Testing a local energy checked on a grid for a particle on the 4-sphere

(a) A particle on the unit 4-sphere has H = −∇² + V with V = 2 cos θ + 4 cos³θ (ħ²/2m = 1), where θ is the angle from a pole. E₀ is its lowest energy. The ground state has no node, so work among functions of θ alone. Here ∇²ψ = ψ″ + 3ψ′ cot θ, with weight sin³θ. With c = cos θ ∈ [−1, 1], V = 4c³ + 2c. Let C be the least value of Hξ/ξ at c = −1/2, 0 and 1/2, where ξ > 0 has −ξ′/ξ = (5c²/2 − 1/2) sin θ. Prove or refute the claim E₀ ≥ C.
(b) As in (a), with V = 4 cos θ + 4 cos³θ (which becomes 4c³ + 4c) and −ξ′/ξ = (9c²/2 − 1/2) sin θ.

Bounds are rounded outwards (lower ones down, upper ones up), and in the proof C is rounded towards E₀. Gaps and percentages come from the rounded numbers as printed.

(a) The local energy is 4c³ + 2c + (15c³ − 7c) − (−25c⁶/4 + 35c⁴/4 − 11c²/4 + 1/4) = 25c⁶/4 − 35c⁴/4 + 19c³ + 11c²/4 − 5c − 1/4, with the values
  c = −1/2: 25/256 − 35/64 − 19/8 + 11/16 + 5/2 − 1/4 = 29/256
  c = 0: −1/4
  c = 1/2: 25/256 − 35/64 + 19/8 + 11/16 − 5/2 − 1/4 = −35/256
so C = −1/4 = −0.25. But as c → −1 it tends to 25/4 − 35/4 − 19 + 11/4 + 5 − 1/4 = −14, which is lower, so Barta's inequality with ξ does not give C.

Take ψ = 1 − c, so that ψ′ = sin θ. Averaging over the normalized measure, ⟨cⁿ⁺²⟩/⟨cⁿ⟩ = (n + 1)/(n + 5) and odd moments vanish, so ⟨c²⟩ = 1/5 and ⟨c⁴⟩ = 3/35. Then
  norm = ⟨c² − 2c + 1⟩ = 1/5 + 1 = 6/5
  kinetic = ⟨−c² + 1⟩ = −1/5 + 1 = 4/5
  potential = ⟨4c⁵ − 8c⁴ + 6c³ − 4c² + 2c⟩ = −24/35 − 4/5 = −52/35
and E₀ ≤ (4/5 − 52/35)/(6/5) = −4/7 < −0.57. That is less than C, so the claim is false.

A valid lower bound. For real W(θ), integrating ‖ψ′ + Wψ‖² by parts gives H = A†A + U, with A = d/dθ + W and U = V + div W − W², where div W = W′ + 3W cot θ. As A†A ≥ 0, E₀ ≥ inf U, and a number lies under U if the difference can be written with no negative term. With W = ac sin θ, U = a²c⁴ + 4c³ + (5a − a²)c² + 2c − a, and inf U is largest near a = 1.14. For W = (4c/3) sin θ,
  div W = 20c²/3 − 4/3 and W² = 16c²/9 − 16c⁴/9
  U = 16c⁴/9 + 4c³ + 44c²/9 + 2c − 4/3
  U + 127/80 = 16c⁴/9 + 4c³ + 44c²/9 + 2c + 61/240 = (16/9)(c² + 9c/8 + 1/4)² + (7/4)(c + 2/7)² + 1/5040 ≥ 0
so E₀ ≥ −127/80 > −1.59.

So −1.59 ≤ E₀ ≤ −0.57, a gap of 19% of the zero-point energy (5.32). Numerically (uncertified) E₀ ≈ −0.678. On the same scale the lower bound misses it by 17%, and the upper by 2.0%. C = −0.25 lies above the numerical E₀ by 8.0% of that scale.

(b) The local energy is 4c³ + 4c + (27c³ − 11c) − (−81c⁶/4 + 99c⁴/4 − 19c²/4 + 1/4) = 81c⁶/4 − 99c⁴/4 + 31c³ + 19c²/4 − 7c − 1/4, with the values
  c = −1/2: 81/256 − 99/64 − 31/8 + 19/16 + 7/2 − 1/4 = −171/256
  c = 0: −1/4
  c = 1/2: 81/256 − 99/64 + 31/8 + 19/16 − 7/2 − 1/4 = 21/256
so C = −171/256 > −0.67. But as c → −1 it tends to 81/4 − 99/4 − 31 + 19/4 + 7 − 1/4 = −24, which is lower, so Barta's inequality with ξ does not give C.

Take ψ = 1 − c, so that ψ′ = sin θ. Averaging over the normalized measure, ⟨cⁿ⁺²⟩/⟨cⁿ⟩ = (n + 1)/(n + 5) and odd moments vanish, so ⟨c²⟩ = 1/5 and ⟨c⁴⟩ = 3/35. Then
  norm = ⟨c² − 2c + 1⟩ = 1/5 + 1 = 6/5
  kinetic = ⟨−c² + 1⟩ = −1/5 + 1 = 4/5
  potential = ⟨4c⁵ − 8c⁴ + 8c³ − 8c² + 4c⟩ = −24/35 − 8/5 = −16/7
and E₀ ≤ (4/5 − 16/7)/(6/5) = −26/21 < −1.23. That is less than C, so the claim is false.

A valid lower bound. With W = a sin θ, U = 4c³ + a²c² + (4a + 4)c − a², and inf U is largest near a = −1.43. For W = −(17/12) sin θ,
  div W = −17c/3 and W² = 289/144 − 289c²/144
  U = 4c³ + 289c²/144 − 5c/3 − 289/144
  U + 7/3 = 4c³ + 289c²/144 − 5c/3 + 47/144 = (c + 1)[4(c − 1/4)² + (c/144 + 11/144)] ≥ 0
so E₀ ≥ −7/3 > −2.34.

So −2.34 ≤ E₀ ≤ −1.23, a gap of 17% of the zero-point energy (6.52). Numerically (uncertified) E₀ ≈ −1.477. On the same scale the lower bound misses it by 13%, and the upper by 3.8%. C ≈ −0.668 lies above the numerical E₀ by 12% of that scale.